⁴⁵Sc in the f7/2–p3/2 shell model with pairing and quadrupole forces, spin 1/2

⁴⁵Sc is modelled as one proton and four neutrons outside an inert ⁴⁰Ca core, in the finite basis of the orbits 0f7/2 and 1p3/2 at ε = 0 and 2.1 MeV. They interact only through isovector pairing of time-reversed states, with G = 0.4 MeV (so that a J = 0 pair in one orbit gains (j + ½)G), and the force −0.12 MeV·(r₁r₂/b²)² P₂(cos θ₁₂) between distinct nucleons, for oscillator orbitals of length b. Bound E, the lowest of the 31 levels with spin I = 1/2.

Bounds are rounded outwards (lower ones down, upper ones up). Gaps come from the printed numbers.

Diagonal elements of the interaction V, in MeV:
f7/2–f7/2, J = 0…7: −2.18, −0.47, −0.27, −0.03, 0.19, 0.30, 0.19, −0.27
f7/2–p3/2, J = 2…5: −0.33, 0.05, 0.49, −0.59 (T = 0) and −0.36, 0.18, 0.12, 0.27 (T = 1)
p3/2–p3/2, J = 0…3: −1.29, −0.10, 0.29, −0.10
Between J = 0 pairs in f7/2, p3/2, V ≈ [−2.18, −1.74; −1.74, −1.29].

Average over all determinants of protons (f7/2)¹, neutrons (f7/2)⁴. Pair counts times means of the unrounded V, isospin 0 then 1, are 2.25·(−0.0643) + 7.75·0.0255 for f7/2–f7/2. With Σε = 0, this centroid, taken without regard to spin, is 0.05.

H is the sum over 10 pairs of V + (ε₁ + ε₂)/4, whose lowest eigenvalues, with their (J, T), are at least −3.203 (0, 1), −0.649 (1, 0), −0.493 (2, 1) and −0.415 (5, 0). So E ≥ 10·(−3.203) ≥ −32.03. By Sasaki's bound one pair state holds at most (5 − 1)/2 = 2 pairs, so filling the multiplets gives E ≥ 6·(−3.203) + 4·(−0.649) ≥ −21.82.

Minimizing ⟨H⟩ over two-body density matrices that obey necessary conditions gives a lower bound. Coupled to good angular momentum, the matrix has 30 entries, with ⟨I²⟩ = 3/4 and ⟨T²⟩ ≥ 15/4. D, Q and G require ⟨O†O⟩ ≥ 0 for O = aa, a†a† and a†a, and T1 and T2 require ⟨O†O + OO†⟩ ≥ 0 for a†a†a† and a†a†a, in blocks labelled by the rank and isospin of O. Where a row's optimum clearly violates a block not yet imposed, one is named. The last row gives up isospin averaging, to fix exactly Z = 1 valence proton.
conditions | blocks, largest size | E ≥ | gap | violated eigenvalue | time
D | 12, 3 | −20.02 | 879% | G(1, 0): −0.57 | 60 ms
DQ | 24, 3 | −20.02 | 879% | G(1, 0): −0.57 | 80 ms
DG | 28, 4 | −7.97 | 291% | T2(7/2, 1/2): −0.029 | 60 ms
DQG | 40, 4 | −7.97 | 291% | T2(7/2, 1/2): −0.029 | 50 ms
+T1 | 58, 12 | −7.97 | 291% | T2(7/2, 1/2): −0.029 | 0.1 s
+T2 | 79, 34 | −7.24 | 256% | – | 0.4 s
+sharp Z | 86, 68 | −5.26 | 159% | – | 3 s
From above, diagonalization (579 states, 0.2 s) gives −2.00. So −5.26 ≤ E ≤ −2.00 MeV, with the lower bound from the +sharp Z row, whose own certificate isn't printed. Gaps to that upper bound are shares of 2.05 MeV, the trial state's gain below the centroid.

In the trial state, the DQG certificate's squares make up its gap of 5.97 MeV (G 87%, D 13%). Of its 16 G blocks, these matter most. Listed, from unrounded values, are the lowest eigenvalue at the DQ optimum, the MeV lost if the block is dropped, its squares' value in the trial state, and the main transitions in its leading square.
block | eigenvalue | loss | value | transitions
(3, 0) | −0.57 | 0.87 | 1.57 | 55% f7/2→f7/2, 38% p3/2→p3/2, 5% p3/2→f7/2
(5, 0) | −0.37 | 0.76 | 2.03 | 60% p3/2→f7/2, 22% f7/2→p3/2, 18% f7/2→f7/2
(7, 0) | −0.21 | 0.50 | 1.11 | 100% f7/2→f7/2
(1, 0) | −0.57 | 0.13 | 0.33 | 78% p3/2→p3/2, 22% f7/2→f7/2
(4, 0) | −0.37 | 0.0077 | 0.13 | 73% p3/2→f7/2, 27% f7/2→p3/2

The orbits' occupations (uncertified), and the number of pairs in the fullest J = 0 isotriplet:
optimum | f7/2 | p3/2 | pairs
DQ | 3.48 | 1.52 | 6.49
DQG | 4.17 | 0.83 | 2.23
+T1 | 4.17 | 0.83 | 2.23
+T2 | 4.24 | 0.76 | 2.00
diagonalization | 4.35 | 0.65 | 0.31

With ⟨H⟩ ≤ −2 added, the last rung proves that the lowest state has, on average, 2.49 to 5.00 nucleons in f7/2 and 0.00 to 2.51 in p3/2.